Raising a lower bound with dressed operators: 5 electrons in 4 orbitals of Ni(CO)₄⁺

Ni(CO)₄⁺, square planar at the metal. It lies in the xy plane. Bond lengths in Å: C2–O3, C4–O5 1.15. We keep 5 electrons in 4 localized ROHF/6-31G orbitals of the doublet, and freeze the other 78. Filled in the mean field: 1 = πz(C4–O5), 2 = pz(C2) + pz(C4) + pz(C6) + pz(C8). Half filled: 3 = dz²(Ni). Empty: 4 = pz(C2) − pz(O3) − pz(C4) + pz(O5).

Let a_p and b_p remove an up and a down electron from orbital p, and E_pq = a_p†a_q + b_p†b_q. Then H = Σ h_pq E_pq + ½ Σ (pq|rs) (E_pq E_rs − δ_qr E_ps) is defined by these rounded integrals, with h_pq = h_qp and (pq|rs) = (qp|rs) = (rs|pq). Any others are set to zero. That can drop small repulsion integrals, apart from their mean field, which we add to h. With that and the rounding, this H is only a model of the active space. Energies are in millihartree.
h11 = −2048, h22 = −1590, h33 = −2136, h44 = −1385, h12 = −143, h14 = −53, h24 = 118
(11|11) = 631, (11|22) = 203, (11|33) = 201, (11|44) = 317, (22|22) = 273, (22|33) = 321, (22|44) = 251, (33|33) = 1020, (33|44) = 270, (44|44) = 353
(12|12) = 18, (14|14) = 77, (23|23) = 8, (24|24) = 52
(11|12) = 58, (11|14) = 120, (11|24) = −59, (22|12) = −3, (22|14) = −28, (33|12) = −13, (33|14) = −34, (44|12) = 21, (44|14) = −12
(12|24) = −24, (13|23) = −2, (14|24) = 5

E₀ is the lowest energy of this finite-basis H for 5 electrons with total spin 1/2. ⟨H⟩ is linear in the moments γ_pq = ⟨E_pq⟩ and Γ(pq|rs) = ⟨E_pq E_rs⟩ − δ_qr γ_ps, the spin-free one- and two-electron reduced density matrices (RDMs). As H is real, we can take the state to be real, with γ_pq = γ_qp and Γ(pq|rs) = Γ(rs|pq) = Γ(qp|sr). Minimizing ⟨H⟩ over all values of the moments that meet a chosen set of necessary conditions is a semidefinite program, and gives a lower bound (the variational 2-RDM method, or bootstrap).

Our operators are the excitations E_pq, the triplet excitations M_pq = √6 b_p†a_q, the singlet pairs S_pq = b_q a_p + b_p a_q, the triplet pairs T_pq = √6 a_q a_p, the hole pairs S† and T†, and c_p = √2 a_p and c†. The square roots only clear fractions. Averaging a state over all directions of its spin leaves γ and Γ unchanged, so we always do so, for trial states too. Then γ and Γ determine the averages of our operators' products. Normal ordering gives
⟨E_pq†E_rs⟩ = δ_pr γ_qs + Γ(qp|rs)
⟨M_pq†M_rs⟩ = 3δ_pr γ_qs − Γ(qp|rs) − 2Γ(qs|rp)
⟨S_pq†S_rs⟩ = Γ(pr|qs) + Γ(ps|qr)
⟨T_pq†T_rs⟩ = Γ(pr|qs) − Γ(ps|qr)
For holes, add 2δ_pq w_rs + 2δ_rs w_pq − δ_ps w_rq − δ_rq w_ps to each Γ(pq|rs), where w = δ − γ.

The N-representability conditions that we impose are:
- Sum rules, two for the number of electrons and one for the total spin: Σ γ_pp = 5, Σ_r Γ(pq|rr) = 4γ_pq and Σ Γ(pq|qp) = −4.
- Box bounds: 0 ≤ γ_pp ≤ 2, 0 ≤ Γ(pp|qq) ≤ 4, and any other γ is within ±1 and Γ within ±2.
- ⟨A†A⟩ ≥ 0 for each single operator A above.
- The square O†O has ⟨O†O⟩ ≥ 0 for every real combination O of the operators in a chosen basis, so that their moment matrix ⟨A†B⟩ is positive semidefinite. It has a block for each type of operator, and the constant 1 counts as type E. Complete blocks give the P (S, T), Q (S†, T†) and G (E, M) conditions.

This H is small enough to diagonalize, so we do that first. To make a trial state, we take the main kets of the exact lowest state, and optimize and round their amplitudes. This trial state, which we don't normalize, gives an upper bound. In its kets, pq creates the singlet pair a_p†b_q† + a_q†b_p†, pp creates a_p†b_p†, and a lone p creates a_p†.
ψ = 100|11 22 3⟩ − 7|11 44 3⟩ − 6|22 44 3⟩ − |12 44 3⟩ − |14 22 3⟩
Its energy is U ≈ −6704.282, and its correlation energy, counted from its first ket, is 8.3. The orbitals hold 1.99, 1.99, 1.00 and 0.02 electrons. By the gap we mean U minus the lower bound, and by a gain or loss a rise or fall of the lower bound. We also solve with complete blocks beforehand, and use that bound and E₀ to judge our progress and decide when to stop.

We start with the operators that act only within orbitals {1, 4} or {2, 3}:
Complete blocks: c, c†
Block E: 1, E11, E14, E22, E23, E32, E33, E41, E44
Block M: M11, M14, M22, M23, M32, M33, M41, M44
Block S: all but S12, S13, S24 and S34
Block S†: all but S12†, S13†, S24† and S34†
Block T: T14, T23
Block T†: T14†, T23†
The bound is then −7478.

The solver's cost grows with the size of the moment matrix, so here we add dressed operators: fixed combinations of up to 4 terms, each of which takes only one row. To find candidates, we take the matrix that each block would have if it were complete, as 1 − θ times its value at the minimizer plus θ times its value in ψ. We search it for small submatrices with a negative eigenvalue, and round the lowest eigenvectors of the most promising. There are three ways to use each: imposing only its own square, adding it to the basis as one operator, so that it can mix with the others in its block, and adding each of its terms separately. Each way includes the one before. At each step we try each candidate as one operator, and keep the one that gains most. Afterwards we compare the three ways for the winner and a random sample of the others. Choices are made before rounding, and ties or very near ties are broken arbitrarily. Gains, losses and computed bounds follow from the rounded gaps, so a very small gain or loss shows as zero. Moments, matrix entries, weights and other diagnostics are each rounded from unrounded values, so they can disagree in the last digits, or show as zero when small. Numbers are computed in floating point unless they are called proved. Proved bounds are rounded outwards, and the windows between them come from the printed numbers, as do percentages. By the minimizer we mean the optimal moments, taken near their analytic centre if they aren't unique.

The dual solution is a certificate: it writes ⟨H⟩ as the bound plus nonnegative terms, such as weighted squares. A term's slack is its value in ψ, so the slacks add up to the gap and show where the bound, or ψ, falls short. In a tight certificate, an operator's square can therefore have a large weight only if the operator nearly annihilates ψ. A certificate's split into squares isn't unique, so squares that we quote in different places can come from different splits.

Step 1. The gap is 774. We try 13 candidates, and show 6.
Slack in each block or other part of the certificate, leaving out any that rounds to zero: box bounds 672, single operators 1, S 7, S† 1, c 42, c† 51.
Terms with most slack, taking at most one from each block: 118(2 − Γ(11|24)) has 236; 74(2 + Γ(11|12)) has 148.
The off-diagonal moments that lower the minimizer's energy most, relative to ψ, are Γ(11|24) = 2 (0.00 in ψ; coefficient −118 in ⟨H⟩, counting every term with this moment), Γ(11|12) = −2 (0.00 in ψ; coefficient 116 in ⟨H⟩) and γ24 = −0.67 (0.00 in ψ; coefficient 236 in ⟨H⟩).
The minimizer has Γ(24|44) = −1.57 (0.00 in ψ; coefficient 0 in ⟨H⟩) and Γ(14|42) = −2 (0.00 in ψ; coefficient 10 in ⟨H⟩). For A = S24, B = S14, C = S44 and D = S22,
⟨A†A⟩ = Γ(22|44) + Γ(24|42) = 0.00
⟨A†B⟩ = Γ(12|44) + Γ(14|42) = −3.89, ⟨B†B⟩ = Γ(11|44) + Γ(14|41) = 0.24
⟨A†C⟩ = 2Γ(24|44) = −3.13, ⟨B†C⟩ = 2Γ(14|44) = 0.02, ⟨C†C⟩ = 2Γ(44|44) = 0.23
⟨A†D⟩ = 2Γ(22|24) = −3.13, ⟨B†D⟩ = 2Γ(12|42) = 0.02, ⟨C†D⟩ = 2Γ(24|24) = −0.82, ⟨D†D⟩ = 2Γ(22|22) = 3.16
So O = A + 0.7B + 0.6C + 0.4D has ⟨O†O⟩ = −11, against 0.5 in ψ.
θ | O | ⟨O†O⟩ | in ψ | gain from its square | as one operator | as separate terms
0 | E22 + E24 − 0.9 E11 − 0.9 E21 | −15 | 0.1 | 270 | 551 | 753
0 | M11 − M12 − 0.9 M21 − 0.9 M22 | −42 | <0.1 | 200 | 307 | 495
0 | M11 − M12 | −12 | <0.1 | 236 | 491 | 491
0 | S24 + 0.7 S14 + 0.6 S44 + 0.4 S22 | −11 | 0.5 | 92 | 133 | 133
0 | S14 + S24 | −7.5 | 0.02 | 38 | 133 | 133
0 | T12† − T14† | −8.0 | 0 | 101 | 101 | 101
We keep E22 + E24 − 0.9 E11 − 0.9 E21. To see why E22 and E11 go together, note that E22|11 22 3⟩ = E11|11 22 3⟩. So this ket of ψ is annihilated by E22 − E11. Its square averages to 0.034 in ψ, against 4.0 for E22 alone.

Step 2. The gap is 223.0. We try 17 candidates, and show 6.
Slack by part: box bounds 220, E 2, S† 1.
Terms with most slack: 36(2 − Γ(12|33)) has 72; 32(2 + Γ(12|44)) has 65.
The minimizer has Γ(12|14) = −2 (0.00 in ψ; coefficient 0 in ⟨H⟩) and Γ(12|22) = 2 (0.00 in ψ; coefficient −6 in ⟨H⟩). For A = S11†, B = S12†, C = S22† and D = S24†,
⟨A†A⟩ = 4 − 4γ11 + 2Γ(11|11) = 0.02
⟨A†B⟩ = −2γ12 + 2Γ(11|12) = −3.91, ⟨B†B⟩ = 2 − γ11 − γ22 + Γ(11|22) + Γ(12|21) = 0
⟨A†C⟩ = 2Γ(12|12) = 0.03, ⟨B†C⟩ = −2γ12 + 2Γ(12|22) = 3.97, ⟨C†C⟩ = 4 − 4γ22 + 2Γ(22|22) = 0.04
⟨A†D⟩ = 2Γ(12|14) = −4, ⟨B†D⟩ = −γ14 + Γ(12|24) + Γ(14|22) = 0, ⟨C†D⟩ = −2γ24 + 2Γ(22|24) = 3.57, ⟨D†D⟩ = 2 − γ22 − γ44 + Γ(22|44) + Γ(24|42) = 0.00
So O = A + B − C + D has ⟨O†O⟩ = −31, against less than 0.1 in ψ.
θ | O | ⟨O†O⟩ | in ψ | gain from its square | as one operator | as separate terms
0 | E12 + E14 + E21 + E44 | −16 | 0.1 | 70.9 | 201.9 | 203.0
0 | M11 − M12 − M21 − M22 | −47 | <0.1 | 31.1 | 109.7 | 207.2
0 | S11† + S12† − S22† + S24† | −31 | <0.1 | 42.1 | 85.5 | 211.7
0 | S14† + S24† | −7.6 | <0.01 | 44.7 | 113.7 | 113.7
0 | T34 + 0.5 T23 | −1.0 | 0.77 | 0.0 | 0.0 | 0.0
0 | T23† + 0.5 T34† | −1.0 | 0.76 | 0.0 | 0.0 | 0.0
We keep E12 + E14 + E21 + E44. Since E21 puts an electron into the nearly full orbital 2, it nearly annihilates ψ, and its square averages to only 0.010 there.

Step 3. The gap is 21.06. We try 14 candidates, and show 6.
Terms with most slack: 4.0(2 − Γ(13|32)) has 8; 4.0(2 − Γ(13|23)) has 8.
Off the diagonal, the energy is lowered most by Γ(11|24) = 0.08 (0.00 in ψ; coefficient −118 in ⟨H⟩), Γ(13|32) = 2 (0.00 in ψ; coefficient −4 in ⟨H⟩) and Γ(13|23) = 2 (0.00 in ψ; coefficient −4 in ⟨H⟩).
The minimizer has Γ(13|23) = 2 (0.00 in ψ; coefficient −4 in ⟨H⟩), Γ(11|22) = 3.92, Γ(12|21) = −1.96 and Γ(33|33) = 0.00. For O = S33 − 0.8 S12,
⟨O†O⟩ = 2Γ(33|33) + 0.64[Γ(11|22) + Γ(12|21)] − 3.2Γ(13|23) = 0.00 + 1.25 − 6.40 = −5.15, against 1.3 in ψ.
θ | O | ⟨O†O⟩ | in ψ | gain from its square | as one operator | as separate terms
0 | E13 − E23 + 0.8 E31 − 0.8 E32 | −12 | 1.3 | 14.27 | 14.35 | 15.61
0 | M13 + 0.8 M32 | −7.7 | 1.9 | 6.39 | 15.75 | 15.75
0.7 | M13 + M23 + 0.5 M31 + 0.5 M32 | −16 | 1.5 | 10.33 | 14.55 | 15.76
0 | S33 − 0.8 S12 | −5.2 | 1.3 | 6.43 | 7.90 | 7.90
0.7 | S33 − 0.5 S12 | −3.5 | 0.50 | 7.01 | 7.90 | 7.90
0 | S12† − S33† | −8.0 | <0.01 | 8.00 | 9.84 | 9.84
We keep M13 + 0.8 M32. Since M13 puts an electron into the nearly full πz(C4–O5), it nearly annihilates ψ, and its square averages to only 0.011 there.

Step 4. The gap is 5.31. We try 15 candidates, and show 5.
Terms with most slack: the square of E11 − 0.97 E24 + 0.64 E21 − 2.01 + … with weight 71 has 2.0; the square of S11† + 0.75 S22† + 0.21 S14† + 0.17 S44† + … with weight 73 has 1.1; the square of c1† + 0.73 c2† + … with weight 58 has 0.5.
The minimizer has γ24 = 0.034 (0.000 in ψ; coefficient 236 in ⟨H⟩), Γ(12|41) = 0.013 (0.000 in ψ; coefficient 0 in ⟨H⟩), γ22 = 1.973, γ44 = 0.041, Γ(12|21) = −1.958 and Γ(14|41) = −0.026. For O = E12 − E14,
⟨O†O⟩ = [γ22 + Γ(12|21)] + [γ44 + Γ(14|41)] − 2[γ24 + Γ(12|41)] = 0.015 + 0.015 − 0.094 = −0.064, against 0.015 in ψ.
θ | O | ⟨O†O⟩ | in ψ | gain from its square | as one operator | as separate terms
0 | E12 − E14 | −0.064 | 0.015 | 0.00 | 1.02 | 1.02
0.7 | E12 − E14 − 0.8 E21 | −0.15 | 0.008 | 0.00 | 1.02 | 1.02
0 | M22 + 0.9 M12 | −0.27 | 0.012 | 1.86 | 3.05 | 3.05
0 | S24 + 0.6 S14 + 0.6 S44 + 0.1 S11 | −0.083 | 0.035 | 0.00 | 0.25 | 0.25
0 | T14† + 0.7 T12† + 0.7 T24† | −0.11 | 0 | 0.00 | 0.00 | 1.61
We keep M22 + 0.9 M12.

Step 5. The gap is 2.261. We try 12 candidates, and show 5.
Terms with most slack: the square of E24 + 0.68 E14 + 0.6 E12 + 0.5 + … with weight 48 has 1.0; the square of M14 + 0.76 M12 + 0.63 M44 + 0.43 M22 + … with weight 29 has 0.28.
The minimizer has Γ(14|24) = −0.11 (0.02 in ψ; coefficient 10 in ⟨H⟩) and Γ(12|44) = 0.017 (0.005 in ψ; coefficient 42 in ⟨H⟩). For A = M24, B = M14, C = M41 and D = M42,
⟨A†A⟩ = 3γ44 − 2Γ(22|44) − Γ(24|42) = 0.04
⟨A†B⟩ = −2Γ(12|44) − Γ(14|42) = −0.030, ⟨B†B⟩ = 3γ44 − 2Γ(11|44) − Γ(14|41) = 0.04
⟨A†C⟩ = −3Γ(14|24) = 0.33, ⟨B†C⟩ = −3Γ(14|14) = 0.41, ⟨C†C⟩ = 3γ11 − 2Γ(11|44) − Γ(14|41) = 5.93
⟨A†D⟩ = −3Γ(24|24) = 0.50, ⟨B†D⟩ = −3Γ(14|24) = 0.33, ⟨C†D⟩ = 3γ12 − 2Γ(12|44) − Γ(14|42) = 0.01, ⟨D†D⟩ = 3γ22 − 2Γ(22|44) − Γ(24|42) = 5.92
So O = A + 0.9B − 0.1C − 0.1D has ⟨O†O⟩ = −0.16, against 0.028 in ψ.
θ | O | ⟨O†O⟩ | in ψ | gain from its square | as one operator | as separate terms
0 | E13 + 0.9 E23 | −0.040 | 0.0055 | 0.177 | 0.210 | 0.210
0.7 | E24 + 0.8 E14 + 0.1 E42 + 0.06 E41 | −0.038 | 0.0041 | 0.442 | 1.149 | 1.246
0 | M24 + 0.9 M14 − 0.1 M41 − 0.1 M42 | −0.16 | 0.028 | 0.538 | 1.043 | 1.236
0 | M24 + 0.8 M14 − 0.1 M42 | −0.080 | 0.017 | 0.469 | 1.043 | 1.236
0 | S44 + 0.1 S12 + 0.1 S22 + 0.07 S11 | −0.021 | 0.033 | 0.095 | 0.276 | 0.276
We keep E24 + 0.8 E14 + 0.1 E42 + 0.06 E41. Note that E14|22 44 3⟩ = E41|11 22 3⟩. These kets have amplitudes −6 and 100 in ψ, so they cancel in E14 + 0.06 E41. Its square averages to 0.00060 in ψ, against 0.0077 for E14 alone.

Step 6. The gap is 1.112. We try 13 candidates, and show 6.
The minimizer has γ12 = 0.009 (0.003 in ψ; coefficient −286 in ⟨H⟩) and γ44 = 0.022 (0.017 in ψ). For A = T14† and B = T24†,
⟨A†A⟩ = 6 − 3γ11 − 3γ44 + Γ(11|44) − Γ(14|41) = 0
⟨A†B⟩ = −3γ12 + Γ(12|44) − Γ(14|42) = −0.012, ⟨B†B⟩ = 6 − 3γ22 − 3γ44 + Γ(22|44) − Γ(24|42) = 0.002
So O = A + 0.9B has ⟨O†O⟩ = −0.020, against 0 in ψ.
θ | O | ⟨O†O⟩ | in ψ | gain from its square | as one operator | as separate terms
0 | M11 + M21 + 0.6 M12 + 0.5 M44 | −0.043 | 0.0038 | 0.148 | 0.218 | 0.218
0.7 | M11 + 0.9 M21 + 0.7 M12 | −0.032 | 0.0016 | 0.113 | 0.218 | 0.218
0 | M11 + 0.9 M21 + 0.6 M12 | −0.031 | 0.0025 | 0.112 | 0.218 | 0.218
0.7 | S44 + 0.4 S24 + 0.07 S22 + 0.06 S11 | −0.0060 | 0.0019 | 0.075 | 0.099 | 0.099
0 | S12† − S33† | −0.35 | <0.001 | 0.277 | 0.452 | 0.452
0 | T14† + 0.9 T24† | −0.020 | 0 | 0.346 | 0.346 | 0.346
We keep S12† − S33†.

Step 7. The gap is 0.660. We try 12 candidates, and show 5.
The minimizer has γ12 = 0.0048 (0.0026 in ψ; coefficient −286 in ⟨H⟩) and γ44 = 0.0196 (0.0174 in ψ). For A = T14† and B = T24†,
⟨A†A⟩ = 6 − 3γ11 − 3γ44 + Γ(11|44) − Γ(14|41) = 0
⟨A†B⟩ = −3γ12 + Γ(12|44) − Γ(14|42) = −0.012, ⟨B†B⟩ = 6 − 3γ22 − 3γ44 + Γ(22|44) − Γ(24|42) = 0.004
So O = A + 0.9B has ⟨O†O⟩ = −0.018, against 0 in ψ.
θ | O | ⟨O†O⟩ | in ψ | gain from its square | as one operator | as separate terms
0 | E13 − 0.9 E23 | −0.0047 | 0.010 | 0.004 | 0.004 | 0.004
0.7 | E14 + 0.9 E12 − 0.8 E21 + 0.06 E41 | −0.0043 | 0.0017 | 0.015 | 0.079 | 0.079
0.7 | S14† + 0.9 S24† − 0.01 S44† | −0.0060 | 0 | 0.188 | 0.218 | 0.218
0.7 | S24† + 0.9 S14† | −0.0054 | 0.00032 | 0.162 | 0.218 | 0.218
0 | T14† + 0.9 T24† | −0.018 | 0 | 0.386 | 0.386 | 0.386
We keep T14† + 0.9 T24†.

With 7 dressed operators, the bound is −6704.556 and the gap is 0.274. We stop here, because the gap meets our target of 0.338. We did try 7 more candidates, which would have gained up to 0.076, but we leave them out. The operators' squares alone would leave a gap of 472, and their separate terms (8 new operators) would leave 0.266.
For comparison, a greedy search with up to 7 plain operators picks these, with the gap after each: M12 → 283.0; E12 → 32.3; S12† → 1.880; T12† → 0.773; M21 → 0.525; T24† → 0.269; S12 → 0.160.

Completing every block, which gives all of P, Q and G, would leave a gap of 0.075. Adding the T1 and T2 conditions as well, ⟨O†O + OO†⟩ ≥ 0 for every cubic O, would leave 0.027.

The sum-of-squares certificate for the conditions that we chose, rounded to rational numbers and verified in exact arithmetic, proves E₀ ≥ −6704.557. These are some of its main squares:
weight | operator | slack
159 | S11† + 0.37 S14† + 0.14 S12† − 0.14 S33† + … | 0.003
126 | E24 + 0.71 E14 + 0.24 E12 + 0.19 + … | 0.031
108 | E14 − 0.51 E24 + 0.13 E11 − 0.32 + … | 0.069
52 | S44 + 0.07 S22 + 0.06 S11 + 0.04 S14 + … | 0.061
39 | S22† − 0.17 S12† + 0.17 S33† + 0.07 S44† | 0.001
2.1 | M13 + 0.93 M23 | 0.036
Note that S44|11 44 3⟩ = S22|11 22 3⟩. These kets have amplitudes −7 and 100 in ψ, so they cancel in S44 + 0.07 S22. Its square averages to 0.015 in ψ, against 0.034 for S44 alone.

With the trial state, we have proved −6704.557 ≤ E₀ ≤ −6704.282, a window of 0.275, or 3.3% of ψ's correlation energy. Our earlier diagonalization gave E₀ ≈ −6704.309, so the lower bound is off by 0.248 and the upper by 0.027.